A donor in a parabolic wire and a transverse magnetic field

The confinement has ω_x = 1 and ω_z = 1, and B = 2 lies along z. In effective atomic units and without spin, H = ½(p + A)² + ½x² + ½z² − 1/r, with A = (0, 2x, 0). Enclose E, the lowest level with odd parity under (x, y) → (−x, −y) and even parity under z → −z, in the 3D continuum.

Bounds, including intermediate ones, are rounded outwards (lower ones down, upper ones up), and each ε up to which W ≥ 0 is proved is rounded down. Gaps and percentages come from the printed numbers.

Expanded, H = H₀ − 1/r with H₀ = ½p² + 2.5x² + ½z² + 2x p_y. Its normal modes have Ω⁴ − 5Ω² = 0, or Ω = 0 and 2.236; Ω = 1 along z. So its spectrum in the sector starts at E₀ ≈ 1.618.

By the diamagnetic inequality, 0.295(p + A)² − 1/r ≥ −0.5/0.59. The rest of H is at least 0.8403, so E ≥ −0.0072. Giving 0.095p² to the attraction puts its level n = 2 at −0.125/0.19. Then H₀ − 0.095p² has Ω⁴ − 4.05Ω² = 0, or Ω = 0 and 2.0125; Ω = 0.9 along z, so it's at least 1.4562. Together, E ≥ 0.7983. From above, the trial function r e^(−λr) with nℓ, m = 2p, −1 has ⟨H⟩ = 0.5λ² − 0.5λ − 1 + 8.25/λ², and λ = 2.2 gives E ≤ 2.0246.

To prove E ≥ ε, show that H − ε has no negative eigenvalue. For a share t of the kinetic energy, write H − ε = [t(p² + λ²)/2 − 1/r] + W. The bracket is diagonal in the Sturmians, which are Coulomb functions with the common exponent λ and ⟨1/r⟩ = 1. Its entries are tλn − 1, with n = radial nodes + ℓ + 1, so only the first few are negative. If W ≥ 0, then W ≥ WP(PWP)⁻¹PW for any projector P (Aronszajn), and with P on a few Sturmians that leaves a finite matrix.

Now P takes all Sturmians with n ≤ N. The upper bound is Rayleigh–Ritz's in the same shells, with its own λ, and both are checked in interval arithmetic.
N | functions | λ | t | lower | upper | gap/binding | seconds, given λ
2 | 2 | 2.3 | 0.195 | 0.935 | 1.70 | 1.2 | 0.05
3 | 4 | 2.2 | 0.2 | 0.963 | 1.44 | 0.76 | 0.03
4 | 10 | 2.2 | 0.197 | 0.973 | 1.18 | 0.33 | 0.04
6 | 28 | 2.2 | 0.194 | 0.9831 | 1.042 | 0.094 | 0.05
8 | 60 | 2.2 | 0.1926 | 0.9874 | 1.005 | 0.028 | 0.1
11 | 140 | 2.2 | 0.192 | 0.9894 | 0.9947 | 0.0085 | 0.2
15 | 336 | 2.2 | 0.1917 | 0.9907 | 0.9923 | 0.0026 | 2
17 | 480 | 2.2 | 0.1916 | 0.9910 | 0.9922 | 0.0019 | 5
With E₀ ≈ 1.61803, the binding energy obeys 0.6258 ≤ E₀ − E ≤ 0.6271, and relative gaps use its lower end. The earlier lower bounds fall short of the best upper one by 160% (diamagnetic inequality) and 31% (shared kinetic energy).

Keeping only the lowest angular momenta, at N = 11 and the same λ, with t searched afresh:
max ℓ | its weight in ψ at N = 17 (uncertified) | lower | upper
1 | 0.9216 | 0.966 | 1.30
3 | 0.0631 | 0.9831 | 1.069
5 | 0.0120 | 0.9880 | 1.017
7 | 0.0026 | 0.9892 | 0.9996

At N = 11 and λ = 2.2, a small t leaves more Sturmians with tλn < 1, and a large t makes W ≥ 0 fail sooner:
t | 1/(tλ) | W ≥ 0 is proved up to ε = | lower
0.02 | 22.7 | 1.5533 | none found
0.05 | 9.09 | 1.4560 | 0.27
0.1 | 4.55 | 1.2930 | 0.897
0.19 | 2.39 | 0.9964 | 0.9856
0.192 | 2.37 | 0.9897 | 0.9894

The best Ritz function's moments (uncertified), with the first trial's in brackets, are ⟨1/r⟩ ≈ 0.815 (1.10), ⟨x²⟩ ≈ 0.423 (0.620), ⟨y²⟩ ≈ 1.50 (0.620), ⟨z²⟩ ≈ 0.428 (0.310) and ⟨L_z⟩ ≈ −0.298 (−1.00).

Other levels, bounded the same way:
sector | level | lower | upper | level − E ≥ | ≤
even m, even in z | 1 | 0.31580 | 0.31586 | −0.67640 | −0.67514
even m, odd in z | 1 | 1.87132 | 1.87184 | 0.87912 | 0.88084
odd m, odd in z | 1 | 2.1465 | 2.1518 | 1.1543 | 1.1608

Varying a factor on the confining frequencies:
factor | E₀ | binding at least | at most
0.3 | 1.161 | 0.676 | 0.691
0.7 | 1.409 | 0.6614 | 0.6630
1 | 1.618 | 0.6258 | 0.6271
1.4 | 1.921 | 0.5760 | 0.5808